Three strictly correlated electrons in a dot of 16 squares

In the continuous plane, the density ρ is constant on unit squares, listed with their lowest corners: A (0,0) 0.05, B (1,0) 0.15, C (2,0) 0.2, D (0,1) 0.15, E (1,1) 0.35, F (2,1) 0.35, G (3,1) 0.2, H (4,1) 0.05, J (0,2) 0.15, K (1,2) 0.35, L (2,2) 0.35, M (3,2) 0.2, P (4,2) 0.05, Q (0,3) 0.05, R (1,3) 0.15, Y (2,3) 0.2. Pairs at distance d repel with w = 1/d. V is the least mean repulsion of any plan, a joint distribution of the 3 positions with density ρ.

Bounds on V are rounded outwards (lower ones down, upper ones up). Gaps come from the printed numbers.

With ∫rρ = (6.3, 6) and ∫r²ρ = 31.00, the mean d² of a pair is at most (31.00 − 75.69/3) = 5.77, which would need a fixed centre of mass. As w is falling and convex in d², V ≥ 1.248.

A plan on cell centres becomes a continuous one, with the same distances, when all particles slide together across their cells. This one gives V ≤ 1.504:
probability | cells | d² | repulsion, rounded
0.05 | AFK | 5, 5, 2 | 0.447 + 0.447 + 0.707 = 1.601
0.15 | BKM | 4, 8, 4 | 0.500 + 0.354 + 0.500 = 1.354
0.05 | CEL | 2, 4, 2 | 0.707 + 0.500 + 0.707 = 1.914
0.15 | CJL | 8, 4, 4 | 0.354 + 0.500 + 0.500 = 1.354
0.15 | DFY | 4, 8, 4 | 0.500 + 0.354 + 0.500 = 1.354
0.05 | EGL | 4, 2, 2 | 0.500 + 0.707 + 0.707 = 1.914
0.15 | EGR | 4, 4, 8 | 0.500 + 0.500 + 0.354 = 1.354
0.05 | EHL | 9, 2, 5 | 0.333 + 0.707 + 0.447 = 1.487
0.05 | ELQ | 2, 5, 5 | 0.707 + 0.447 + 0.447 = 1.601
0.05 | FKM | 2, 2, 4 | 0.707 + 0.707 + 0.500 = 1.914
0.05 | FKP | 2, 5, 9 | 0.707 + 0.447 + 0.333 = 1.487
0.05 | FKY | 2, 4, 2 | 0.707 + 0.500 + 0.707 = 1.914

For a lower bound, take any plan and round each coordinate up or down at random, independently and without bias, to a mesh of spacing h. That adds a variance of h²/6 on average, so if w″ ≤ κ the repulsion rises by at most κh²/6 for each pair and axis, or κh² in all. Lowering 1/d to (3c² − d²)/(2c³) for d < c makes κ = 2/c³. Whatever the plan, each cell's weight goes equally to its corners, giving node occupations m. So for any potential u on the nodes, the rounded plan costs at least the mesh bound, Σmu + min(repulsion − Σu), minimized over all their configurations. For h = 1 and c = 2.3, with an optimal u rounded:
y = 0, x = 0, 1, 2, 3: m = 0.0125, 0.05, 0.0875, 0.05; u = 0.074, 0.204, 0.28, 0.204
y = 1, x = 0, 1, 2, 3, 4, 5: m = 0.05, 0.175, 0.2625, 0.1875, 0.0625, 0.0125; u = 0.188, 0.427, 0.534, 0.444, 0.205, 0
y = 2, x = 0, 1, 2, 3, 4, 5: m = 0.075, 0.25, 0.35, 0.275, 0.125, 0.025; u = 0.264, 0.518, 0.651, 0.535, 0.281, 0.034
y = 3, x = 0, 1, 2, 3, 4, 5: m = 0.05, 0.175, 0.2625, 0.1875, 0.0625, 0.0125; u = 0.188, 0.412, 0.519, 0.429, 0.205, 0
y = 4, x = 0, 1, 2, 3: m = 0.0125, 0.05, 0.0875, 0.05; u = 0.074, 0.189, 0.265, 0.189
Rounded down, Σmu is 1.2804 and the minimum is −0.0184, with particles at (2, 1), (3, 2) and (0, 4).

Finer meshes, with upper bounds from sliding plans across cells of side h (the best of which stands for V in gap/V), give
h | nodes | c | mesh bound | κh², rounded up | V ≥ | V ≤ | gap/V | time
1 | 26 | 2.3 | 1.262 | 0.165 | 1.097 | 1.504 | 29% | 0.02 s
1/2 | 83 | 2 | 1.336 | 0.063 | 1.273 | 1.421 | 11% | 0.09 s
1/3 | 172 | 1.9 | 1.357 | 0.033 | 1.324 | 1.408 | 6.0% | 0.6 s
1/4 | 293 | 1.8 | 1.371 | 0.022 | 1.349 | 1.405 | 4.0% | 2 s

Averages over the finest plan (uncertified):
one electron in | the others' centre | nearest neighbour
A, around (0.5, 0.5) | (2.4, 2.3) | 2.4
B, around (1.5, 0.5) | (2.3, 2.5) | 2.0
C, around (2.5, 0.5) | (1.9, 2.5) | 2.0
D, around (0.5, 1.5) | (2.6, 2.2) | 2.0
E, around (1.5, 1.5) | (2.6, 2.4) | 1.8
F, around (2.5, 1.5) | (1.8, 2.4) | 1.8
G, around (3.5, 1.5) | (1.6, 2.3) | 1.9
H, around (4.5, 1.5) | (1.7, 1.9) | 2.6
J, around (0.5, 2.5) | (2.6, 1.8) | 2.0
K, around (1.5, 2.5) | (2.6, 1.6) | 1.8
L, around (2.5, 2.5) | (1.8, 1.6) | 1.8
M, around (3.5, 2.5) | (1.6, 1.7) | 1.9
P, around (4.5, 2.5) | (1.7, 2.1) | 2.6
Q, around (0.5, 3.5) | (2.4, 1.7) | 2.4
R, around (1.5, 3.5) | (2.3, 1.5) | 2.0
Y, around (2.5, 3.5) | (1.9, 1.5) | 2.0